The ground-state spin of Fe₈ as a butterfly with four outer sites

All 8 sites are Fe³⁺ (s = 5/2). H = Σ J Sᵢ·Sⱼ over 13 bonds (model values, cm⁻¹):
J = 60 on 3–5, 3–7, 4–6, 4–8
J = 30 on 1–2
J = 20 on 1–5, 1–6, 2–7, 2–8
J = 10 on 1–3, 1–4, 2–3, 2–4
Without diagonalizing, which total spin from 0 to 20 has the least energy E(S)? M is the total Sᶻ.

Bounds are rounded outwards (lower ones down, upper ones up) unless marked “about”. Differences and the percentage come from the printed bounds.

Lieb–Mattis fails on the loop 1–2–3–1, with its 3 antiferromagnetic bonds. A best collinear state turns 2, 3, 4 down and frustrates 1–5, 1–6, 2–3, 2–4, for an energy −2437.5 + 2×375 = −1687.5 and |M| = 5. Others tie with it at |M| = 0.

S(A) sums the spins on the sites A, and a ⊗ b → c gives the sizes of two spins and of their sum. In a coupled state Sᵢ acts as gᵢS(A) (projection theorem), with g = 1 at first. Joining A to B adds the energy K times the product S(A)·S(B), where K = Σ J gᵢgⱼ over the bonds between them:
  Align S(5,7) to 5: g = 1/2.
  Align S(6,8) to 5: g = 1/2.
  S₁ with S₂, 5/2 ⊗ 5/2 → 1: product (2 − 8.75 − 8.75)/2 = −7.75, K = 30, energy −232.5; g scales by 1/2 and 1/2.
  S₄ with S(6,8), 5/2 ⊗ 5 → 5/2: product (8.75 − 8.75 − 30)/2 = −15, K = 2×60×(1/2) = 60, energy −900; g scales by (8.75 − 15)/8.75 = −5/7 and 12/7.
  S₃ with S(5,7), 5/2 ⊗ 5 → 5/2: product (8.75 − 8.75 − 30)/2 = −15, K = 2×60×(1/2) = 60, energy −900; g scales by (8.75 − 15)/8.75 = −5/7 and 12/7.
  S(3,5,7) with S(4,6,8), 5/2 ⊗ 5/2 → 5: product (30 − 8.75 − 8.75)/2 = 6.25, K = 0, energy 0; g scales by 1/2 and 1/2.
  S(1,2) with S(3…8), 1 ⊗ 5 → 4: product (20 − 2 − 30)/2 = −6, K = 4×10×(−5/14)×(1/2) + 4×20×(3/7)×(1/2) = 10, energy −60.
So min E ≤ −232.5 − 2×900 − 60 = −2092.5, with S = 4. A matrix-product state certifies E(3) ≤ −2174.4. Any sector with a lower bound above that is out.

Split H − 210M into solvable pieces, whose minima add up to a lower bound. M′ is a piece's own M:
  30 S₁·S₂ − 90M′ is least at 5/2 ⊗ 5/2 → 2: 30×(−5.75) − 90×2 = −352.5
  10 S₁·S₅ − 30M′ is least at 5/2 ⊗ 5/2 → 2: 10×(−5.75) − 30×2 = −117.5; likewise S₁·S₆, S₂·S₇ and S₂·S₈
  50 S₃·S(5,7) − 150M′ is least at 5/2 ⊗ 5 → 5/2: 50×(−15) − 150×(5/2) = −1125; likewise S₄·S(6,8)
  5 S(1,3,5)² − 30M′ is least at spin 5/2: 5×8.75 − 30×(5/2) = −31.25; likewise S(1,4,6)², S(2,3,7)² and S(2,4,8)²
Bonds in several pieces get their full J: 2×10 = 20 on 1–5; 50 + 10 = 60 on 3–5 (and bonds equivalent by symmetry). The pieces' fields total 90 + 4×30 = 210 on 1, 2; 150 + 2×30 = 210 on 3…8. Subtract the squares' s(s+1) terms, 525. The sum is −352.5 − 4×117.5 − 2×1125 − 4×31.25 − 525 = −3722.5, so at M = S, E(S) ≥ −3722.5 + 210S. That reaches −2174.4 at S ≈ 7.37, and excludes S ≥ 8.

A moment bound minimizes ⟨H⟩ requiring only ⟨O†O⟩ ≥ 0 for spin polynomials O of a given degree (at degree 3, scalars and vectors on connected sites), and that S² acts as S(S+1) in the moments used. Optimality adds two facts about a sector's lowest state: ⟨[H, Sᵢ·Sⱼ×Sₖ]⟩ = 0, and ⟨[O, [H, O]]⟩ ≥ 0 for O = Σ c Sᵢ·Sⱼ. Certified bounds on E(S) (costs are for S = 3), with a dash where one wasn't run:
S | multiplets | degree 1 (10 moments, <0.1 s) ≥ | degree 2 (128, 0.1 s) ≥ | + optimality (128, 0.1 s) ≥ | + degree 3 (645, 0.9 s) ≥ | trial ≤
0 | 2666 | −2476.1 | −2166.2 | – | – | –
1 | 7700 | −2482.3 | −2172.0 | – | – | –
2 | 11,900 | −2494.5 | −2180.3 | −2177.0 | −2165.8 | −2155.1
3 | 14,875 | −2512.5 | −2189.8 | −2186.9 | −2177.2 | −2174.4
4 | 16,429 | −2510.7 | −2179.4 | −2176.6 | −2165.0 | −2163.1
5 | 16,576 | −2474.3 | −2133.8 | – | – | –
6 | 15,520 | −2404.5 | −2045.2 | – | – | –
7 | 13,600 | −2302.0 | −1923.8 | – | – | –
The spins not listed are already excluded.

Degree 1 removes none; degree 2 removes S = 0, 1, 5, 6 and 7; optimality removes none; degree 3 removes S = 2 and 4. E(3) is enclosed to 2.8 cm⁻¹ (0.13% of 2174.4). So the ground state has S = 3, and not the collinear 0 or 5. The lowest level of another spin lies between −2172 + 2174.4 = 2.4 and −2163.1 + 2177.2 = 14.1 cm⁻¹ higher. In H − hM, no higher spin crosses before h = −2165 + 2174.4 = 9.4 cm⁻¹, about 10 T at g = 2 (0.9337 cm⁻¹ per tesla).

Uncertified mean ⟨Sᶻᵢ⟩ at M = S = 3 in the last relaxation (trial state in brackets): −0.53 (−0.55) on {1,2}, −1.57 (−1.59) on {3,4}, 1.80 (1.82) on {5,6,7,8}.